Bounds on the spread of a 7σ hole in TlCl

TlCl has a bond of 2.53 Å, with z pointing from Tl to Cl. Ĥ is the Coulomb Hamiltonian of 10 electrons (28 more are frozen) in 8 orbitals: 7σ² 8σ² 4π⁴ 9σ² of Hartree–Fock (RHF) in def2-TZVP (whose core potential replaces a further 60 electrons, not counted in the labels), and the span of their 3 most occupied MP2 natural virtuals. Its rounded integrals define a finite-basis problem, not the continuum one. Energies are in eV, with totals counted from E(RHF) = −631.108 Eh. The Fock levels are 7σ −23.48, 8σ −13.95, 4π −10.93, 9σ −9.77, 10σ 10.35 and 5π 11.64. Percentages are uncertified weights of vectors in excitations i → a of the RHF determinant (only the largest are listed).

ψ is the lowest of 328 ¹A₁ states (in C₂v). An electron is suddenly removed from 7σ. Bound the probability F(t) that the ion is left less than t above ψ, from k Lanczos steps on the normalized hole state. Their diagonal and off-diagonal elements a_k and b_k are fixed by its first 2k energy moments (ψ comes from an untimed, verified diagonalization). Bounds are rounded outwards. Widths are taken from the printed bounds; other table entries, intermediate steps and diagnostics use unrounded values.

The 7σ spin orbital has occupation 0.9996, and its hole spreads over 616 ²A₁ states with mean a₁ = 23.371, against Koopmans' 23.48. The variance, b₁² = 2.646², is 32% 7σ 8σ → 10σ, 21% 7σ 9σ → 10σ and 19% 7σ 4π → 5π. By Cantelli, F(19) ≤ 2.646²/(2.646² + 4.371²) ≈ 0.269 and F(31) ≥ 7.629²/(2.646² + 7.629²) ≈ 0.892.

With a₂ = 39.912 and b₂ = 8.841, the orthonormal polynomials at t = 25 are p₁ = 1.629/2.646 = 0.6156 and p₂ = (−14.912×0.6156 − 2.646)/8.841 = −1.3376. So a line at 25 can hold at most 1/(1 + 0.6156² + 1.3376²) ≈ 0.316. It does so when the Lanczos matrix is extended to 3×3 with the diagonal element 25 − 8.841×0.6156/(−1.3376) ≈ 29.1, which gives the rounded weights 0.6731 at 22.2, 0.3157 at 25 and 0.0112 at 45.1. By the Chebyshev–Markov–Stieltjes inequalities, its weight below t, without and with that line, encloses the true one: F(25) is in [0.672, 0.989]. No gap is needed.

The chain goes on with (a, b) = (46.6, 18.6), (54.9, 20.7), …, and 32 steps take 8 ms. The table bounds F(t), and its last row the most that any cell of a fine partition of the energy axis can hold:
t | k = 1 | k = 2 | k = 4 | k = 8 | k = 16 | k = 32
19 | [0, 0.269] | [0, 0.060] | [0, 0.017] | [0, 0.007] | [0, 0.001] | [0, 0.001]
21 | [0, 0.555] | [0, 0.227] | [0, 0.102] | [0, 0.067] | [0, 0.014] | [0, 0.001]
22 | [0, 0.789] | [0, 0.546] | [0, 0.378] | [0, 0.330] | [0.016, 0.249] | [0.150, 0.165]
23 | [0, 0.981] | [0, 0.980] | [0.016, 0.969] | [0.056, 0.952] | [0.138, 0.869] | [0.158, 0.581]
24 | [0.053, 1] | [0.356, 0.988] | [0.565, 0.979] | [0.612, 0.973] | [0.854, 0.954] | [0.922, 0.943]
25 | [0.274, 1] | [0.672, 0.989] | [0.786, 0.982] | [0.807, 0.979] | [0.924, 0.958] | [0.934, 0.952]
27 | [0.652, 1] | [0.868, 0.991] | [0.898, 0.986] | [0.915, 0.983] | [0.942, 0.976] | [0.950, 0.961]
31 | [0.892, 1] | [0.943, 0.995] | [0.948, 0.992] | [0.965, 0.987] | [0.975, 0.983] | [0.978, 0.981]
any one line | ≤ 1 | ≤ 0.99 | ≤ 0.97 | ≤ 0.93 | ≤ 0.79 | ≤ 0.78

Diagonalization (uncertified) finds the main lines 0.16 at 21.67 (62% 9σ² → 10σ), 0.018 at 22.39 (76% 4π 9σ → 5π), 0.76 at 23.11 (74% 7σ hole) and 0.020 at 27.63 (57% 8σ 4π → 5π). The widest interval left, at t = 23, is 0.11 eV from the line at 23.11. By k = 32, at least 22% of the 7σ hole is provably outside its strongest line.

For each hole, the same bounds on F at a window's two ends bound the weight in it:
hole | occupation | a₁ | b₁ | k | heaviest Ritz line | window | weight in it
7σ | 1.000 | 23.37 | 2.65 | 32 | 0.749 at 23.12 | 21 to 25 | [0.934, 0.952]
8σ | 0.994 | 14.17 | 2.71 | 32 | 0.949 at 13.60 | 12 to 16 | [0.949, 0.950]
4π | 0.993 | 11.29 | 3.66 | 32 | 0.953 at 10.51 | 9 to 13 | [0.953, 0.954]
9σ | 0.992 | 10.03 | 3.33 | 32 | 0.976 at 9.53 | 8 to 12 | [0.976, 0.977]